Adsorbed layer on the checkerboard lattice, with a hard core, V₅, V₅′, V₆ and V₇

The infinite checkerboard lattice consists of the integer points (x, y) with x + y odd, with metric R² = x² + y². Only symmetries that also keep the grid of points with x and y both even count. Each site has an occupation n = 0 or 1, and H = Σ V nᵢnⱼ, counting each pair once, with couplings labelled by symmetry class. No two particles may form a pair of class 1, 2, 2′, 3 or 4. The particles model adatoms on the bridge sites of an fcc(100) face, ignoring any lower symmetry of the substrate.

class | R² | example | pairs per site
1 | 2 | (1,0) to (0,1) | 2
2 | 4 | (−1,0) to (1,0) | 1
2′ | 4 | (0,1) to (2,1) | 1
3 | 8 | (−1,0) to (1,2) | 2
4 | 10 | (3,0) to (0,1) | 4
5 | 16 | (−3,0) to (1,0) | 1
5′ | 16 | (0,1) to (4,1) | 1
6 | 18 | (3,0) to (0,3) | 2
7 | 20 | (−3,0) to (1,2) | 2

Bound the least energy per site E₀ at each coverage θ from 0 to close packing, for (V₅, V₅′, V₆, V₇) = (4, 1, −1, −1), (10, 3, 4, 1), (3, 2, 1, 1), (12, −9, 5, 6), (20, 2, 7, 9), (12, 4, 3, 5), (10, 10, 3, 2), (6, 5, 4, 1) and (3, 1, 1, 2).

With spatial averages θ = ⟨n⟩ and P = ⟨nᵢnⱼ⟩, the energy per site is E = V₅P₅ + V₅′P₅′ + 2V₆P₆ + 2V₇P₇. An inequality that holds in every state of a small cluster can be averaged over all the cluster's symmetry images. That makes it a linear constraint on these moments in any configuration, periodic or not. Below, a, b, c, … are the values on a cluster's sites, in order, and brackets give the classes of their pairs. Coexisting domains of two structures attain the chord between their points (θ, E). Kanamori's method proves a chord to be E₀ by writing E minus the chord as a sum of nonnegative terms.

For (4, 1, −1, −1), E = 4P₅ + P₅′ − 2P₆ − 2P₇. A search of periodic cells suggests these structures, with moments (θ, P₅, P₅′, P₆, P₇):
I: the empty lattice; (0, 0, 0, 0, 0); E = 0
II: particles only at (0,1), (3,4), with periods (6,0), (0,6) (18-site 3×3 cell); (1/9, 0, 0, 1/9, 0); E = −2/9
III: particles only where 2x + y ≡ 1 mod 8 (8-site cell); (1/8, 0, 1/8, 0, 1/8); E = −1/8

On the 4-site cluster a (−3,0), b (1,0), c (1,2), d (0,3) [bc, bd, cd excluded; ab in class 5; ad in 6; ac in 7], the integer N = b+c+d−a has ⟨N⟩ = 2θ and ⟨N²⟩ = 4θ − 2P₅ − 2P₆ − 2P₇, so N(N−1) ≥ 0 gives L₁ = θ − P₅ − P₆ − P₇ ≥ 0.
Chord I–II is exact, as E + 2θ = 2L₁ + 6P₅ + P₅′ ≥ 0.
On the 9-site cluster a (1,−2), b (0,−1), c (2,−1), d (−1,0), e (1,0), f (3,0), g (0,1), k (2,1), l (1,2) [ab, ac, ad, ae, af, ag, ak, bc, bd, be, bf, bg, bk, bl, cd, ce, cf, cg, ck, cl, de, dg, dk, dl, ef, eg, ek, el, fg, fk, fl, gk, gl, kl excluded; df in 5; al in 5′], N = a+b+c+d+e+f+g+k+l has ⟨N⟩ = 9θ and ⟨N²⟩ = 9θ + 2P₅ + 2P₅′, so (N−1)(N−2) ≥ 0 gives L₂ = 1 − 9θ + P₅ + P₅′ ≥ 0.
Chord II–III is exact, as E − (7θ − 1) = 2L₁ + L₂ + 5P₅ ≥ 0.
On a (0,−1), b (2,−1), c (−1,0), d (1,0), e (3,0), f (0,1), g (2,1), k (−1,2), l (1,2) [ab, ac, ad, ae, af, ag, ak, al, bc, bd, be, bf, bg, bl, cd, cf, cg, ck, cl, de, df, dg, dk, dl, ef, eg, el, fg, fk, fl, gk, gl, kl excluded; ce in 5; bk in 6; ek in 7], N = a+b+c+d+e+f+g+k+l has ⟨N⟩ = 9θ and ⟨N²⟩ = 9θ + 2P₅ + 2P₆ + 2P₇, so (N−1)(N−2) ≥ 0 gives L₃ = 1 − 9θ + P₅ + P₆ + P₇ ≥ 0.
Also 1/8 − θ = (1/8)L₁ + (1/8)L₃, so III is close-packed.

So at chemical potential μ the ground state has θ = 1/9 for −2 < μ < 7. A linear program at fixed θ also bounds E₀, starting from the range that the one-site moment leaves each term alone (Fréchet's inequalities). The table gives its bound at the θ of II and III as larger clusters are admitted, and the worst gap there, relative to |E| = 2/9 of II.

θ | 1/9 | 1/8 | gap
each term alone (Fréchet) | −4/9 | −1/2 | 169%
plus L on ≤ 4 sites | −2/9 | −1/4 | 56%
plus L on ≤ 9 sites | −2/9 | −1/8 | 0

For (10, 3, 4, 1), E = 10P₅ + 3P₅′ + 8P₆ + 2P₇. The candidates are:
I: θ = 0, E = 0
IV: particles only where 2x − y ≡ 0 mod 12 (12-site cell); (1/12, 0, 0, 0, 0); E = 0
V: particles only where 2x − y ≡ 1 mod 10 (10-site √5×√5 cell); (1/10, 0, 0, 0, 1/20); E = 1/10
III: θ = 1/8, E = 5/8

Chord I–IV is exact, as E = 10P₅ + 3P₅′ + 8P₆ + 2P₇ ≥ 0.
On a (0,−1), b (2,−1), c (−1,0), d (1,0), e (3,0), f (0,1), g (2,1), k (−1,2), l (1,2), m (3,2), o (0,3), p (2,3) [54 pairs excluded; ao, bp, ce, km in 5; am, bk, cp, eo in 6; ap, bo, cm, ek in 7], N = a+b+c+d+e+f+g+k+l+m+o+p has ⟨N⟩ = 12θ and ⟨N²⟩ = 12θ + 8P₅ + 8P₆ + 8P₇, so (N−1)(N−2) ≥ 0 gives L₄ = 1 − 12θ + 4P₅ + 4P₆ + 4P₇ ≥ 0.
Chord IV–V is exact, as E − (6θ − 1/2) = (1/2)L₄ + 8P₅ + 3P₅′ + 6P₆ ≥ 0.
On (1,−2), (−3,0), (1,2) [ac in 5′; ab, bc in 7], (a−b+c)(a−b+c−1) ≥ 0 gives L₅ = θ + P₅′ − 2P₇ ≥ 0.
Chord V–III is exact, as E − (21θ − 2) = 2L₄ + 3L₅ + 2P₅ ≥ 0.
So θ = 1/12 for 0 < μ < 6 and θ = 1/10 for 6 < μ < 21.

For (3, 2, 1, 1), E = 3P₅ + 2P₅′ + 2P₆ + 2P₇. The candidates are:
I: θ = 0, E = 0
IV: θ = 1/12, E = 0
VI: particles only where 2x − y ≡ 0 mod 9 (18-site cell); (1/9, 0, 0, 1/18, 1/36); E = 1/6
VII: particles only where 2x + y ≡ 0 mod 8 (8-site cell); (1/8, 1/8, 0, 0, 0); E = 3/8

Chord I–IV is exact, as E = 3P₅ + 2P₅′ + 2P₆ + 2P₇ ≥ 0.
Chord IV–VI is exact, as E − (6θ − 1/2) = (1/2)L₄ + P₅ + 2P₅′ ≥ 0.
Chord VI–VII is exact, as E − (15θ − 3/2) = L₂ + (1/2)L₄ + P₅′ ≥ 0.
So θ = 1/12 for 0 < μ < 6 and θ = 1/9 for 6 < μ < 15. At θ = 1/8 the linear program's bound, with Fréchet's inequalities always kept, drops from 3/8 to 1/4 without L₂. No other single L matters there.

For (12, −9, 5, 6), E = 12P₅ − 9P₅′ + 10P₆ + 12P₇. The candidates are:
I: θ = 0, E = 0
VIII: particles only at (0,1), with periods (4,0), (2,6) (12-site cell); (1/12, 0, 1/12, 0, 0); E = −3/4
III: θ = 1/8, E = 3/8

On (1,−2), (0,1), (4,1) [ab excluded; bc in 5′; ac in 6], (a+b−c)(a+b−c−1) ≥ 0 gives L₆ = θ − P₅′ − P₆ ≥ 0.
Chord I–VIII is exact, as E + 9θ = 9L₆ + 12P₅ + 19P₆ + 12P₇ ≥ 0.
Chord VIII–III is exact, as E − (27θ − 3) = 3L₄ + 9L₆ + 7P₆ ≥ 0.
So θ = 1/12 for −9 < μ < 27.

For (20, 2, 7, 9), E = 20P₅ + 2P₅′ + 14P₆ + 18P₇. The candidates are:
I: θ = 0, E = 0
IV: θ = 1/12, E = 0
IX: particles only at (3,−2), (0,1), (4,3), (1,6), with periods (8,−4), (4,8) (40-site 2√5×2√5 cell); (1/10, 0, 0, 1/20, 0); E = 7/10
VI: θ = 1/9, E = 23/18
III: θ = 1/8, E = 5/2

Chord I–IV is exact, as E = 20P₅ + 2P₅′ + 14P₆ + 18P₇ ≥ 0.
Chord IV–IX is exact, as E − (42θ − 7/2) = (7/2)L₄ + 6P₅ + 2P₅′ + 4P₇ ≥ 0.
On a (1,−2), b (0,−1), c (2,−1), d (−1,0), e (1,0), f (3,0), g (−2,1), k (0,1), l (2,1), m (−1,2), o (1,2), p (3,2), r (0,3), s (2,3), add these lines, whose means follow the arrows:
  a + g − 2(b + c + d + e + f + k + l + m + o + p + r + s) → −22θ
  2(br + cs + df + mp) → 8P₅
  −(ao + gl) → −2P₅′
  2(bp + cm + ds + fr) − 4ag → 4P₆
  2(bs + cr + dp + fm) → 8P₇
  ap + gs − (am + cg) → 0, in a further class 7′, with R² = 20
  as + gp − (ar + fg) → 0, in a further class 8, with R² = 26
Over 42 allowed states the least sum is −2, so L₇ = 1 − 11θ + 4P₅ − P₅′ + 2P₆ + 4P₇ ≥ 0.
Chord IX–VI is exact, as E − (52θ − 9/2) = (5/2)L₄ + 2L₇ + 2P₅ + 4P₅′ ≥ 0.
On a (1,−2), b (0,−1), c (2,−1), d (−1,0), e (1,0), f (3,0), g (−2,1), k (0,1), l (2,1), m (−1,2), o (1,2), p (0,3), add:
  −(b + c + d + e + f + k + l + m + o + p) → −10θ
  bp + df → 2P₅
  cm + fp − ag → P₆
  cp + fm → 2P₇
Over 26 allowed states the least sum is −1, so L₈ = 1 − 10θ + 2P₅ + P₆ + 2P₇ ≥ 0.
Chord VI–III is exact, as E − (88θ − 17/2) = 2L₂ + (5/2)L₄ + 4L₈ ≥ 0.
So θ = 1/12 for 0 < μ < 42, θ = 1/10 for 42 < μ < 52 and θ = 1/9 for 52 < μ < 88. At θ = 1/8 the linear program's bound drops from 5/2 to 19/8 without L₂ and 7/3 without L₈. No other single L matters there.

For (12, 4, 3, 5), E = 12P₅ + 4P₅′ + 6P₆ + 10P₇. The candidates are:
I: θ = 0, E = 0
IV: θ = 1/12, E = 0
IX: θ = 1/10, E = 3/10
VI: θ = 1/9, E = 11/18
VII: θ = 1/8, E = 3/2

Chord I–IV is exact, as E = 12P₅ + 4P₅′ + 6P₆ + 10P₇ ≥ 0.
Chord IV–IX is exact, as E − (18θ − 3/2) = (3/2)L₄ + 6P₅ + 4P₅′ + 4P₇ ≥ 0.
Chord IX–VI is exact, as E − (28θ − 5/2) = (1/2)L₄ + 2L₇ + 2P₅ + 6P₅′ ≥ 0.
Chord VI–VII is exact, as E − (64θ − 13/2) = 2L₂ + (1/2)L₄ + 4L₈ + 2P₅′ ≥ 0.
So θ = 1/12 for 0 < μ < 18, θ = 1/10 for 18 < μ < 28 and θ = 1/9 for 28 < μ < 64. At θ = 1/8 the linear program's bound drops from 3/2 to 11/8 without L₂ and 17/12 without L₈. No other single L matters there.

For (10, 10, 3, 2), E = 10P₅ + 10P₅′ + 6P₆ + 4P₇. The candidates are:
I: θ = 0, E = 0
IV: θ = 1/12, E = 0
V: θ = 1/10, E = 1/5
VI: θ = 1/9, E = 4/9
VII: θ = 1/8, E = 5/4

Chord I–IV is exact, as E = 10P₅ + 10P₅′ + 6P₆ + 4P₇ ≥ 0.
Chord IV–V is exact, as E − (12θ − 1) = L₄ + 6P₅ + 10P₅′ + 2P₆ ≥ 0.
On a (−1,−2), b (1,−2), c (−2,−1), d (0,−1), e (2,−1), f (−1,0), g (1,0), k (3,0), l (−2,1), m (0,1), o (2,1), p (−1,2), r (1,2), s (0,3), add:
  −(b + d + f + g + l + m + o + r) → −8θ
  ap + br + ce + lo → 4P₅′
  bl − ep → 0, in class 6
  −(ak + cs + es + kp) → −4P₇
Over 42 allowed states the least sum is −1, so L₉ = 1 − 8θ + 4P₅′ − 4P₇ ≥ 0.
Chord V–VI is exact, as E − (22θ − 2) = (3/2)L₄ + (1/2)L₉ + 4P₅ + 8P₅′ ≥ 0.
Chord VI–VII is exact, as E − (58θ − 6) = 4L₂ + (3/2)L₄ + (1/2)L₉ + 4P₅′ ≥ 0.
So θ = 1/12 for 0 < μ < 12, θ = 1/10 for 12 < μ < 22 and θ = 1/9 for 22 < μ < 58.

For (6, 5, 4, 1), E = 6P₅ + 5P₅′ + 8P₆ + 2P₇. The candidates are:
I: θ = 0, E = 0
IV: θ = 1/12, E = 0
V: θ = 1/10, E = 1/10
VII: θ = 1/8, E = 3/4

Chord I–IV is exact, as E = 6P₅ + 5P₅′ + 8P₆ + 2P₇ ≥ 0.
Chord IV–V is exact, as E − (6θ − 1/2) = (1/2)L₄ + 4P₅ + 5P₅′ + 6P₆ ≥ 0.
Chord V–VII is exact, as E − (26θ − 5/2) = (3/2)L₄ + L₉ + P₅′ + 2P₆ ≥ 0.
So θ = 1/12 for 0 < μ < 6 and θ = 1/10 for 6 < μ < 26.

For (3, 1, 1, 2), E = 3P₅ + P₅′ + 2P₆ + 4P₇. The candidates are:
I: θ = 0, E = 0
IV: θ = 1/12, E = 0
IX: θ = 1/10, E = 1/10
VII: θ = 1/8, E = 3/8

Chord I–IV is exact, as E = 3P₅ + P₅′ + 2P₆ + 4P₇ ≥ 0.
Chord IV–IX is exact, as E − (6θ − 1/2) = (1/2)L₄ + P₅ + P₅′ + 2P₇ ≥ 0.
On a (−1,−2), b (1,−2), c (−2,−1), d (0,−1), e (2,−1), f (−1,0), g (1,0), k (3,0), l (−2,1), m (0,1), o (2,1), p (−1,2), r (1,2), s (3,2), t (0,3), u (2,3), add:
  −(k + t) − 2(d + e + f + g + m + o + p + r + s + u) → −22θ
  2(eu + ps) + dt + fk → 6P₅
  2(ds + ep + fu) − 2bl → 4P₆
  2(du + fs) + ak + ct + et + kp → 8P₇
  2(bu + ls) − (at + bt + ck + kl) → 0, in class 8
Over 64 allowed states the least sum is −2, so L₁₀ = 1 − 11θ + 3P₅ + 2P₆ + 4P₇ ≥ 0.
Chord IX–VII is exact, as E − (11θ − 1) = L₁₀ + P₅′ ≥ 0.
So θ = 1/12 for 0 < μ < 6 and θ = 1/10 for 6 < μ < 11.

The searches whose results were kept took 0.4 s, with candidate clusters and inequalities already listed.